Is there a complete gap above band 2 of a hexagonal lattice with plane group p6?

An atom in the infinite continuum has H = −∇² + V with

V = −4 [cos(3x − y) + cos(2x − 3y) + cos(x + 2y)] + 5 [cos 3x + cos 3y + cos(3x − 3y)].

The coordinates are the phases bᵢ·r of the cell's reciprocal basis, so ∇² = ∂x² + ∂x∂y + ∂y², with energies in units of ħ²b₁²/2m. Reciprocal vectors G = (h, j) have integer entries, and |G|² = h² + hj + j². Bound Δ = min E₃(k) − max E₂(k), over the whole Brillouin zone of the primitive cell.

Bounds are rounded outwards (lower ones down, upper ones up), and squared distances are rounded up. Percentages and bounds on Δ come from the printed numbers, unless marked “before rounding” or “by slope”.

Term by term V ≥ −(4×3 + 5×3) = −27, and subdividing the cell proves V ≥ v = −16.9. Treated as separate oscillators (uncertified), the wells give no gap above band 2, to the digits shown.

well at (in units of π) | per primitive cell | V | curvatures κ | quanta √(2κ) | lowest level
(0.36, 0.89) | 6 | −16.9 | 43.3, 87.1 | 9.31, 13.2 | −5.6
(0.18, 0.39) | 6 | −3.2 | 6.78, 29.6 | 3.68, 7.69 | 2.5

Symmetry and time reversal leave 1/6 of the zone, a triangle with corners Γ = (0, 0), K′ = (2/3, −1/3) and K = (1/3, 1/3), where |k|² ≤ 1/3. Plane waves up to a cutoff give upper bounds. On the rest H(k) ≥ d(G) = (|G| − |k|max)² − 16.9. If every d exceeds −6.7, subtracting Σ V|G⟩⟨G|V/(d + 6.7) over them (Schur) gives a lower matrix, whose levels below −6.7 are lower bounds at every k. Where a coarse search puts the edges, the two matrices give:

G² up to | waves | least d | E₂ at Γ | E₃ at (1/3, 2/15)
3 | 13 | (√4 − 0.577)² − 16.9 ≈ −14.9 | ≤ −1.2655, no lower bound | ≤ −0.9694, no lower bound
4 | 19 | (√7 − 0.577)² − 16.9 ≈ −12.6 | ≤ −3.4999, no lower bound | ≤ −2.8369, no lower bound
13 | 55 | (√16 − 0.577)² − 16.9 ≈ −5.2 | [−19.2218, −6.0631] | [−15.7961, −5.7720]
27 | 97 | (√28 − 0.577)² − 16.9 ≈ 5.3 | [−7.2091, −6.6020] | [−7.0837, −6.5849]
49 | 187 | (√52 − 0.577)² − 16.9 ≈ 27.1 | [−6.8211, −6.8093] | [−6.7781, −6.7614]
81 | 301 | (√84 − 0.577)² − 16.9 ≈ 56.9 | [−6.81688, −6.81659] | [−6.77201, −6.77169]

With 301 waves, the symmetry points and corners show that Δ ≤ −6.7728 + 6.8169 = 0.0441:

k | levels for V = 0 | lower bands, roughly | E₂ | E₃
Γ | 0, 1 (×6) | −6.856 | [−6.8169, −6.8165] | [−6.7685, −6.7681]
M = (1/2, 0) | 1/4 (×2), 3/4 (×2) | −6.844 | [−6.8324, −6.8320] | [−6.7716, −6.7712]
K′ | 1/3 (×3) | −6.838 | [−6.8388, −6.8383] | [−6.7733, −6.7728]

In between, use that H(k) − |k|² is affine in k. Cut the domain into six cells and freeze the two lowest states of each centre. Their top Ritz value is at least E₂ and convex in k, so the corners prove E₂ ≤ −6.7861:

corners | top Ritz value there
Γ, (1/3, −1/6), (1/6, 1/6) | −6.7861, −6.7947, −6.7947
(1/6, 1/6), (1/3, −1/6), (1/3, 1/12) | −6.8072, −6.7922, −6.8196
(1/6, 1/6), (1/3, 1/12), K | −6.8084, −6.8192, −6.8078
(1/3, −1/6), (1/2, 0), (1/3, 1/12) | −6.7930, −6.8163, −6.8191
(1/3, −1/6), K′, (1/2, 0) | −6.7968, −6.8095, −6.8028
(1/3, 1/12), (1/2, 0), K | −6.8199, −6.8147, −6.8065

For E₃, cut the domain afresh, and in each cell add to the lower matrix a large multiple of the projector on the centre's two lowest states. That has rank two, so the least eigenvalue μ is still at most E₃. For any point c, μ − |k − c|² is concave in k, so its least value at the corners bounds the whole cell. With rounded entries this gives E₃ ≥ −6.8029:

corners | μ there | c | squared distance to c | least difference
Γ, (1/3, −1/6), (1/6, 1/6) | −6.7721, −6.7734, −6.7723 | (0.17, 0) | 0.0289, 0.0273, 0.0273 | −6.8010
(1/6, 1/6), (1/3, −1/6), (1/3, 1/12) | −6.7729, −6.7746, −6.7717 | (0.25, 0) | 0.0209, 0.0209, 0.0209 | −6.7955
(1/6, 1/6), (1/3, 1/12), K | −6.7718, −6.7727, −6.7753 | (0.25, 0.25) | 0.0209, 0.0209, 0.0209 | −6.7962
(1/3, −1/6), (1/2, 0), (1/3, 1/12) | −6.7739, −6.7716, −6.7727 | (0.41, −0.08) | 0.0201, 0.0217, 0.0201 | −6.7940
(1/3, −1/6), K′, (1/2, 0) | −6.7722, −6.7756, −6.7740 | (0.51, −0.17) | 0.0307, 0.0257, 0.0273 | −6.8029
(1/3, 1/12), (1/2, 0), K | −6.7718, −6.7737, −6.7759 | (0.41, 0.17) | 0.0201, 0.0217, 0.0201 | −6.7960

Conversely, E₂ ≥ −6.81688 at Γ and E₃ ≤ −6.77289 at K′, so Δ ≤ 0.04399. The slack is the distance to that, as a share of its size. Now bisect the worst cell repeatedly, each half keeping its parent's bound if that is better. Here the corner values and distances aren't rounded. For comparison, the last column uses only that √(E + 16.9) has slope at most 1 in k, with at least as many cells.

cells | max E₂ ≤ | min E₃ ≥ | Δ ≥ | slack | time | Δ ≥, by slope
1 + 1 | −6.6989 | −6.8923 | −0.1934 | 540% | 45 ms | −4.1817
6 + 6 | −6.7861 | −6.8018 | −0.0157 | 136% | 0.3 s | −2.1528
24 + 24 | −6.8106 | −6.7803 | 0.0303 | 31% | 1.3 s | −1.0569
100 + 100 | −6.8165 | −6.7744 | 0.0421 | 4.3% | 5.5 s | −0.5057
100 + 400 | −6.81658 | −6.77329 | 0.04329 | 1.6% | 18 s | −0.2299

So 0.04329 ≤ Δ ≤ 0.04399, and the gap is complete. Before rounding, the cutoff's uncertainty in the two levels behind the upper bound makes up nearly all of this interval. The cells that could still hold the edges are too spread out to locate them.

The same proof at other depths gives:

V scaled by | max E₂ | min E₃ | Δ
0.25 | [0.1392, 0.1393] | [−0.0872, −0.0871] | [−0.2265, −0.2263]
0.5 | [−1.7541, −1.7540] | [−1.7073, −1.7072] | [0.0467, 0.0469]
0.75 | [−4.1404, −4.1402] | [−4.0782, −4.0778] | [0.0620, 0.0626]
1 | [−6.81688, −6.81658] | [−6.77329, −6.77289] | [0.04329, 0.04399]

The gap opens between 0.25 and 0.5 times this depth.